A particle in a floor plan of 16 rectangles

· · · A B · ·
· · C D E F ·
G H I J K L M
· N O · · · ·
· · P · · · ·

The columns are 2, 2, 4, 1, 3, 4 and 1 wide, and the rows, from the top, 2, 4, 2, 3 and 4 high. Bound the lowest eigenvalue λ of the continuum −∇² in the lettered region, with ψ = 0 on its walls. How is the kinetic energy shared between the directions?

Bounds, including the ranges in percent, are rounded outwards (lower ones down, upper ones up). Gaps and those ranges come from the printed bounds.

Enlarging the region lowers λ, so the enclosing 17×15 box gives λ ≥ π²(1/289 + 1/225) ≥ 0.07801. Rounding it into a disc of the same area 124 also lowers it (Faber–Krahn), so λ ≥ 2.4048²π/124 ≥ 0.1465. Along a wall-to-wall chord of length ℓ, the kinetic energy is at least π²/ℓ² per unit probability. Summed over the axis-parallel chords through a point, 1/ℓ² is 1/289 + 1/169 = 458/48841 in I; 1/169 + 1/144 = 313/24336 in C; 1/289 + 1/64 = 353/18496 in J and K; 1/144 + 1/64 = 13/576 in D and E; 1/289 + 1/36 = 325/10404 in L; 1/169 + 1/36 = 205/6084 in O; and no less in A, B, F, G, H, M, N and P. So λ ≥ 458π²/48841 ≥ 0.09255.

The inscribed 12×6 rectangle CDEFIJKL gives λ ≤ 5π²/144 ≤ 0.3427. A better trial state mixes the normalized ground states of four rectangles, each extended by zero: u₁ on CDEFIJKL (12×6, level 0.3427), u₂ on HINO (6×5, level 0.6690), u₃ on CIOP (4×13, level 0.6753) and u₄ on ABDEJK (4×8, level 0.7711). Where they overlap, (∫uᵢuⱼ, ∫∇uᵢ·∇uⱼ) is (0.0363, −0.0422) for u₁u₂; (0.195, 0.0248) for u₁u₃; (0.638, 0.143) for u₁u₄; (0.617, 0.206) for u₂u₃. These are rounded to the safe side, and ψ = 10u₁ + 2u₂ + u₃ + u₄ has ∫ψ² ≥ 126.58 and ∫|∇ψ|² ≤ 40.8844, so λ ≤ 0.3230.

Hersch's method gives each shared edge its own number p, and adds p∫ψ² over that edge to the energy on one side and −p∫ψ² on the other, which changes nothing in total. Each rectangle then separates into intervals with these Robin coefficients at their ends (∞ at walls), and λ is at least the lowest rectangle's level. The table gives each interval's two coefficients and its ground state, with rounded constants and coordinates measured within the rectangle, and adds up the exact levels, each rounded down.

rectangle | x ends: ground state | y ends: ground state | level ≥
A | (∞, −0.52): sin(1.14x) | (−1.05, ∞): sinh(1.01(2−y)) | 1.309 − 1.029 = 0.280
B | (0.52, ∞): sin(0.730(3−x)) | (−0.67, ∞): sinh(0.523(2−y)) | 0.532 − 0.274 = 0.258
C | (∞, −0.12): sin(0.297x) | (0.03, ∞): sin(0.411(4−y)) | 0.087 + 0.168 = 0.255
D | (0.12, −0.03): cos(0.290x − 0.39) | (0.21, 1.05): sin(0.415(4−y) + 0.38) | 0.083 + 0.172 = 0.255
E | (0.03, 0.28): cos(0.290x − 0.10) | (0.31, 0.67): sin(0.415(4−y) + 0.55) | 0.084 + 0.171 = 0.255
F | (−0.28, ∞): sinh(0.152(4−x)) | (0.34, ∞): sin(0.534(4−y)) | −0.024 + 0.285 = 0.261
G | (∞, −1.49): sinh(1.48x) | (∞, ∞): sin(πy/2) | −2.197 + 2.467 = 0.270
H | (1.49, −0.68): sinh(0.639x + 0.46) | (0.06, ∞): sin(0.822(2−y)) | −0.409 + 0.675 = 0.266
I | (0.68, 0.22): sin(0.391x + 0.52) | (0.3, −0.03): cos(0.326y − 0.74) | 0.152 + 0.106 = 0.258
J | (−0.22, 0.12): cosh(0.362(1−x) + 0.34) | (∞, −0.21): sin(0.623y) | −0.131 + 0.387 = 0.256
K | (−0.12, 0.16): sinh(0.0751(3−x) + 0.51) | (∞, −0.31): sin(0.514y) | −0.006 + 0.264 = 0.258
L | (−0.16, 1.64): sin(0.188(4−x) + 0.11) | (∞, −0.34): sin(0.475y) | 0.035 + 0.225 = 0.260
M | (−1.64, ∞): sinh(1.48(1−x)) | (∞, ∞): sin(πy/2) | −2.184 + 2.467 = 0.283
N | (∞, −0.48): sin(0.173x) | (∞, −0.06): sin(0.482y) | 0.029 + 0.232 = 0.261
O | (0.48, ∞): sin(0.568(4−x)) | (0.61, −0.3): sinh(0.248y + 0.43) | 0.322 − 0.062 = 0.260
P | (∞, ∞): sin(πx/4) | (∞, −0.61): sinh(0.600y) | 0.616 − 0.361 = 0.255

Hence λ ≥ 0.255, set by C, D, E and P. Subdividing tightens this. Each row below uses the optimal p on its grid for the lower bound, and Rayleigh–Ritz with piecewise biquadratic functions for the upper one. Graded parts grow as 1:3:5:… from both ends.

parts per side | numbers p | functions | lower | upper | gap/upper | time
1 | 20 | 41 | 0.257 | 0.291 | 12% | 7 ms
2 equal | 104 | 209 | 0.270 | 0.288 | 6.3% | 20 ms
4 equal | 464 | 929 | 0.2782 | 0.2857 | 2.6% | 50 ms
8 equal | 1952 | 3905 | 0.2818 | 0.2851 | 1.2% | 0.2 s
8 graded | 1952 | 3905 | 0.2831 | 0.2849 | 0.63% | 0.2 s
16 graded | 8000 | 16001 | 0.28426 | 0.28475 | 0.17% | 1.0 s

The certificate's 0.255 closes 78% of the gap between Faber–Krahn's 0.1465 and the upper bound 0.28475.

Let T be the ground state's kinetic energy along the x axis. Multiplying that term by t is the same as dividing lengths along the axis by √t, and the new level is at most 0.28475 + (t − 1)T.

t | lower | upper | hence
0.25 | 0.16769 | 0.16831 | T ≤ 0.157
0.64 | 0.24577 | 0.24662 | T ≤ 0.109
0.81 | 0.26517 | 0.26600 | T ≤ 0.104
1.21 | 0.30276 | 0.30358 | T ≥ 0.0857
1.44 | 0.32201 | 0.32283 | T ≥ 0.0846
4 | 0.50657 | 0.50747 | T ≥ 0.0739

With 0.28426 ≤ λ ≤ 0.28475, T is 30% to 37% of λ along x (the best trial state has 32.9%).